Handy–Bessis bounds for a linear rotor in the potential −4 cos θ + 10 cos³θ, with M = 0

A linear rigid rotor at an angle θ to a field has H = J² + V, with V = −4 cos θ + 10 cos³θ, in units of its rotational constant. Its angular momentum about the field is M = 0, and J is not truncated. Bound the lowest level of this sector, E₀.

Bounds, including derived ones, are rounded outwards (lower ones down, upper ones up). Widths and widening factors come from the printed numbers, and keep two significant digits.

Let z = cos θ, with a prime for d/dz. The lowest state has no node, so μₜ = ∫zᵗψ dz are the moments of a positive measure. For a test function h, (H − E)h = R with
  R = (z² − 1)h″ + 2zh′ + (10z³ − 4z − E)h.
At E = E₀, ∫Rψ dz = 0. Taking h = zᵗ gives
  10μₜ₊₃ − 4μₜ₊₁ + [t(t + 1) − E]μₜ − t(t − 1)μₜ₋₂ = 0
With μ₀ = 1, in terms of E, μ₁ and μ₂,
  μ₃ = 0.1E + 0.4μ₁
  μ₄ = −0.2μ₁ + 0.1Eμ₁ + 0.4μ₂
  μ₅ = 0.2 + 0.04E + 0.16μ₁ − 0.6μ₂ + 0.1Eμ₂
  μ₆ = −0.12E + 0.01E² + 0.04μ₁ + 0.08Eμ₁ + 0.16μ₂

Their Hankel matrix must be positive, also when weighted by 1 − z². For instance,
  μ₂μ₄ − μ₃² = −0.01E² − 0.08Eμ₁ − 0.16μ₁² − 0.2μ₁μ₂ + 0.1Eμ₁μ₂ + 0.4μ₂² ≥ 0
Where that fails, some h has R > 0, which the integral above forbids at E₀. At E = −3,
  h = −z³ + 4z² + 3z + 3.1
  h′ = −3z² + 8z + 3
  h″ = −6z + 8
  R = −10z⁶ + 40z⁵ + 34z⁴ + 24z² + 8.6z + 1.3
R is positive for −1 < z < 1, with minimum 0.55 at z ≈ −0.169. As h > 0 too, the local energy E + R/h exceeds E, and E₀ > −3 (Barta).
At E = −1,
  h = −z⁷ + 2z⁶ − z⁵ + 2.3z⁴ − 5.4z³ + 2.7z² − 3.4z + 5.45
  h′ = −7z⁶ + 12z⁵ − 5z⁴ + 9.2z³ − 16.2z² + 5.4z − 3.4
  h″ = −42z⁵ + 60z⁴ − 20z³ + 27.6z² − 32.4z + 5.4
  R = −10z¹⁰ + 20z⁹ − 6z⁸ − 42z⁷ + 36z⁶ + 28.8z⁵ − 24.1z⁴ − 6.5z³ + 4.9z² + 0.4z + 0.05
R is positive for −1 < z < 1, with minimum 0.023 at z ≈ −0.678. Also h > 0, so E₀ > −1.
At E = 0.7,
  h = z³ + z − 2
  h′ = 3z² + 1
  h″ = 6z
  R = 10z⁶ + 6z⁴ − 8.7z³ − 4z² + 3.3z + 1.4
R is positive for −1 < z < 1, with minimum 0.19 at z ≈ −0.405. Here h < 0, so the local energy E + R/h is below E, and E₀ < 0.7.
At E = −0.93,
  h = z⁷ − 2z⁶ + z⁵ − 2.4z⁴ + 5.5z³ − 2.7z² + 3.7z − 5.4
  h′ = 7z⁶ − 12z⁵ + 5z⁴ − 9.6z³ + 16.5z² − 5.4z + 3.7
  h″ = 42z⁵ − 60z⁴ + 20z³ − 28.8z² + 33z − 5.4
  R = 10z¹⁰ − 20z⁹ + 6z⁸ + 40.93z⁷ − 34.86z⁶ − 28.47z⁵ + 24.768z⁴ + 7.915z³ − 4.711z² − 0.559z + 0.378
R is positive for −1 < z < 1, with minimum 0.060 at z ≈ −0.886. Here h < 0, so the local energy E + R/h is below E, and E₀ < −0.93.
The table has the best bounds found as more moments are used, each with an exactly checked h. Diagonalization guides the search for E. The interval's width is relative to the first excitation energy in this sector, E₁ − E₀ ≈ 2.48.

moments up to | matrix size | E₀ | width | seconds
z⁴ | 3 | [−5.2, 1.5] | 2.7 | 0.03
z⁶ | 4 | [−2.2, 0.2] | 0.97 | 0.03
z⁸ | 5 | [−1.25, −0.74] | 0.21 | 0.03
z¹⁰ | 6 | [−0.987, −0.941] | 0.019 | 0.04
z¹² | 7 | [−0.9636, −0.9600] | 0.0015 | 0.05
z¹⁴ | 8 | [−0.96174, −0.96153] | 8.5×10⁻⁵ | 0.05
z¹⁶ | 9 | [−0.9616342, −0.9616269] | 2.9×10⁻⁶ | 0.07
z²⁰ | 11 | [−0.96163034, −0.96163033] | 4.0×10⁻⁹ | 0.1

With moments up to z¹⁰: leaving out the matrix weighted by 1 − z² widens the interval to [−14.8, −0.941], by a factor of 300.

E₀ is concave in the coefficient of z³ in V, with slope ⟨z³⟩. The same method gives E₀ ≥ −0.8292894 at 9.7 and E₀ ≥ −1.1008156 at 10.3. The chords to E₀ ≤ −0.96163033 at 10 put ⟨z³⟩ in [−0.464, −0.441], and diagonalization gives −0.453.

Perturbation theory about the free rotor multiplies its lowest state by 1 + h₁ + h₂ + …, with
  h₁ = (−3z − 5z³)/6
  h₂ = (54z² + 48z⁴ + 25z⁶)/126
Its energy term vanishes at orders 3 and 5. Its partial sums, of the terms as rounded, compare with the best bounds on E₀ as follows.

order | energy term | sum | (sum − nearer bound)/(E₁ − E₀)
0 and 1 | 0 | 0 | 0.39
2 | −6/7 ≈ −0.85714 | −0.85714 | 0.042
4 | ≈ −0.17953 | −1.03667 | −0.030
6 | ≈ 0.07837 | −0.95830 | 0.0013

Let E* be the lowest level for M = 1. With test functions (1 − z²)^(1/2) h,
  R = (z² − 1)h″ + 4zh′ + (10z³ − 4z + 2 − E)h
  10μₜ₊₃ − 4μₜ₊₁ + [(t + 1)(t + 2) − E]μₜ − t(t − 1)μₜ₋₂ = 0
  μ₃ = −0.2 + 0.1E + 0.4μ₁
  μ₄ = −0.6μ₁ + 0.1Eμ₁ + 0.4μ₂
  μ₅ = 0.12 + 0.04E + 0.16μ₁ − 1.2μ₂ + 0.1Eμ₂
At E = 1.74,
  h = −z⁵ + 30z⁴ − 100z³ + 24z + 170
  h′ = −5z⁴ + 120z³ − 300z² + 24
  h″ = −20z³ + 360z² − 600z
  R = −10z⁸ + 300z⁷ − 996z⁶ − 160.26z⁵ + 1487.8z⁴ − 106z³ − 456z² + 22.24z + 44.2
R is positive for −1 < z < 1, with minimum 2.5 at z ≈ 0.480. Also h > 0, so E* > 1.74.
At E = 2.03,
  h = z³ − 0.3z − 1.8
  h′ = 3z² − 0.3
  h″ = 6z
  R = 10z⁶ − 7z⁴ − 0.03z³ + 1.2z² + 0.009z + 0.054
R is positive for −1 < z < 1, with minimum 0.044 at z ≈ 0.597. Here h < 0, so the local energy E + R/h is below E, and E* < 2.03.
Moments up to z²⁰ put E* in [1.93326932, 1.93326933], and E* − E₀ in [2.89489965, 2.89489967].